18 spin-polarized electrons on Haldane's sphere at 2l = 27 with V₁ and V₃ repulsion

N = 18 spin-polarized electrons share the 28 orbitals of one Landau level on a sphere, a finite shell with l = 27/2. That is the value 2l = (3/2) N of the conjugate Laughlin ν = 2/3 state. With n_m the number of pairs of angular momentum 2l − m (m odd), and Haldane's pseudopotentials V_m as coefficients,
H = n₁ + 0.25 n₃.
Bound the ground-state energy E.

Bounds are rounded outwards (lower ones down, upper ones up), and the certificate's constant down. Gaps come from the printed numbers.

The 14 numbers n_m ≥ 0 sum to 153. Spread evenly over the pair states they give 26.41, the mean energy of all 1.3×10⁷ states. The occupations 1100001111111111000001111110 of the L_z orbitals give E ≤ 22.98. An unrestricted determinant (0.3 s) gives E ≤ 22.22. The best vector in 246,448 occupation states (61 s) gives E ≤ 21.08. Gaps to the best upper bound are given as shares of the 5.33 gained below that mean.

Minimizing ⟨H⟩ over mean n_m, under conditions that every state obeys, bounds E from below. The rank-k density multipole has the square G_k = 18 + 2 Σ R_k(m) n_m ≥ 0, where the 6j symbol in R_k(m) = 28(−1)^m{27/2 27/2 27−m; 27/2 27/2 k} makes it a polynomial in x = (27 − m)(28 − m)/391.5 − 1: R₁ = x, R₂ = (783 x² + 2 x − 261)/520. The ten holes form h_m = n_m − (2/7) w_m ≥ 0 pairs in a channel of w_m states, so n₁ ≥ 106/7, n₃ ≥ 14, n₅ ≥ 90/7 and so on.
The G_k with k ≤ 2 leave the bound at the trivial 0.
With G₁, …, G₃ alone, the minimum 12.86 has n₃ ≈ 51.47, n₅ ≈ 29.06, n₁₅ ≈ 61.25 and n₁₇ ≈ 11.22, where R₃ ≈ −0.424, −0.384, 0.363, 0.154 and G₁ = G₂ = G₃ = 0. Dually, with rounded multipliers, every V_m ≥ 0.1579 + 0.4707 R₁ + 0.4959 R₂ + 0.2893 R₃, and Σ R_k n_m ≥ −9, so E ≥ 153·0.1579 − 9·1.2559 ≥ 12.85.
With G₁, …, G₄ alone, the minimum 18.42 has n₁ ≈ 12.79, n₃ ≈ 22.53, n₅ ≈ 40.51, n₁₃ ≈ 63.72 and n₂₇ ≈ 13.45, where R₄ ≈ −0.235, −0.359, 0.071, −0.223, 1.000 and G₁ = G₂ = G₃ = G₄ = 0. Dually, again with rounded multipliers, every V_m ≥ 0.2319 + 0.6056 R₁ + 0.6588 R₂ + 0.4587 R₃ + 0.1734 R₄, so E ≥ 153·0.2319 − 9·1.8965 ≥ 18.41.
With G₁, …, G₅ alone, the minimum 18.54 has n₁ ≈ 15.04, n₃ ≈ 14.01, n₅ ≈ 49.30, n₁₃ ≈ 50.55, n₁₅ ≈ 11.87 and n₂₇ ≈ 12.23, where R₅ ≈ −0.416, −0.029, 0.353, −0.182, 0.145, −1.000 and G₁ = G₂ = G₃ = G₄ = G₅ = 0.
With G₁, …, G₈ alone, the minimum 18.92 has n₁ ≈ 13.20, n₃ ≈ 22.89, n₅ ≈ 36.97, n₁₁ ≈ 30.53, n₁₃ ≈ 20.96, n₁₇ ≈ 14.78, n₁₉ ≈ 4.74 and n₂₇ ≈ 8.94, where R₈ ≈ −0.318, 0.177, −0.292, −0.223, −0.210, 0.305, −0.068, 1.000 and G₁ = G₂ = G₃ = G₄ = G₅ = G₇ = G₈ = 0.
Each row gives the bound, and the multipole that its minimum violates most, both from unrounded n_m.
conditions | E ≥ | gap | worst multipole | time
G_k, k ≤ 2 | 0.00 | 395% | G₃ = −132 | <1 ms
G_k, k ≤ 3 | 12.86 | 154% | G₄ = −74 | <1 ms
G_k, k ≤ 4 | 18.42 | 50% | G₂₃ = −43 | 1 ms
G_k, k ≤ 5 | 18.54 | 48% | G₇ = −48 | 1 ms
G_k, k ≤ 6 | 18.54 | 48% | G₇ = −48 | 2 ms
G_k, k ≤ 8 | 18.92 | 41% | G₁₅ = −31 | 2 ms
G_k, k ≤ 10 | 19.00 | 39% | G₁₆ = −30 | 3 ms
G_k, k ≤ 12 | 19.01 | 39% | G₁₃ = −20 | 3 ms
G_k, k ≤ 16 | 19.28 | 34% | G₂₃ = −5.9 | 10 ms
G_k, k ≤ 20 | 19.28 | 34% | G₂₃ = −5.9 | 10 ms
G_k, k ≤ 27 | 19.31 | 33% | all ≥ 0 | 20 ms
all G_k, holes | 19.88 | 23% | all ≥ 0 | 20 ms

A rounded certificate for the full linear program subtracts
0.2379 G₁ + 0.2419 G₂ + 0.1452 G₃ + 0.0412 G₄ + 0.0059 G₇ + 0.0119 G₁₃ + 0.0298 G₁₄ + 0.0343 G₁₅ + 0.0201 G₁₆ + 0.2116 h₁ + 0.0135 h₉ + 0.0139 h₂₅ + 0.0057 h₂₇
from H, leaving the constant −10.45918 and pair energies ≥ 0.19826. So E ≥ 153·0.19826 − 10.45918 ≥ 19.87. The best trial state's excess of 1.21 over that sits, by unrounded values, in G₃ (21%), G₄ (18%), G₁₅ (14%), G₁₄ (11%), G₁₆ (9%) and G₂ (8%), with the other 19% in smaller terms. The unrounded certificate, which isn't printed, proves the stronger 19.88.

For cubic O, O†O + OO† has no three-body part, so it constrains the n_m too. Its positivity for O = a†a†a† (T1: 36 blocks up to 5×5, 50 ms) leaves the bound as it is. Adding O = a†a†a (T2: 40 blocks up to 14×14, 0.2 s) gives 20.86 (gap 4.1%). In all, 20.86 ≤ E ≤ 21.08, with the lower bound from the run with T2, whose own certificate isn't printed.

The mean n_m for m ≤ 19 at each optimum, and the structure factor from all the unrounded n_m (uncertified):
m | x | spread evenly | linear program | + T1, T2 | best trial
1 | 0.79 | 21.45 | 15.14 | 15.14 | 15.28
3 | 0.53 | 19.83 | 18.97 | 22.87 | 23.18
5 | 0.29 | 18.21 | 30.91 | 21.93 | 20.69
7 | 0.07 | 16.60 | 13.12 | 15.97 | 16.30
9 | −0.13 | 14.98 | 10.57 | 13.48 | 14.00
11 | −0.31 | 13.36 | 9.77 | 12.52 | 13.12
13 | −0.46 | 11.74 | 12.90 | 12.70 | 12.28
15 | −0.60 | 10.12 | 16.66 | 10.75 | 10.83
17 | −0.72 | 8.50 | 8.08 | 9.60 | 8.97
19 | −0.82 | 6.88 | 6.01 | 6.91 | 7.06
G_k/18 for k = 1, …, 12, linear program: 0, 0, 0, 0, 1.42, 1.25, 0, 0.15, 0.69, 0.52, 1.00, 0.62.
+ T1, T2: 0.00, 0.02, 0.07, 0.23, 0.91, 0.92, 0.61, 0.53, 0.50, 0.46, 0.39, 0.33.
Best trial: 0.00, 0.02, 0.10, 0.29, 0.80, 0.88, 0.67, 0.57, 0.50, 0.42, 0.35, 0.30.

Adding ⟨H⟩ ≤ 21.08 and extremizing each quantity proves that every ground state has 15.14 ≤ ⟨n₁⟩ ≤ 15.96, 20.51 ≤ ⟨n₃⟩ ≤ 23.75, 9.68 ≤ ⟨G₆⟩ ≤ 26.69 and G₁ ≤ 0.957. As L(L + 1) = 195.75 G₁, its angular momentum is L ≤ 13, out of a possible 90.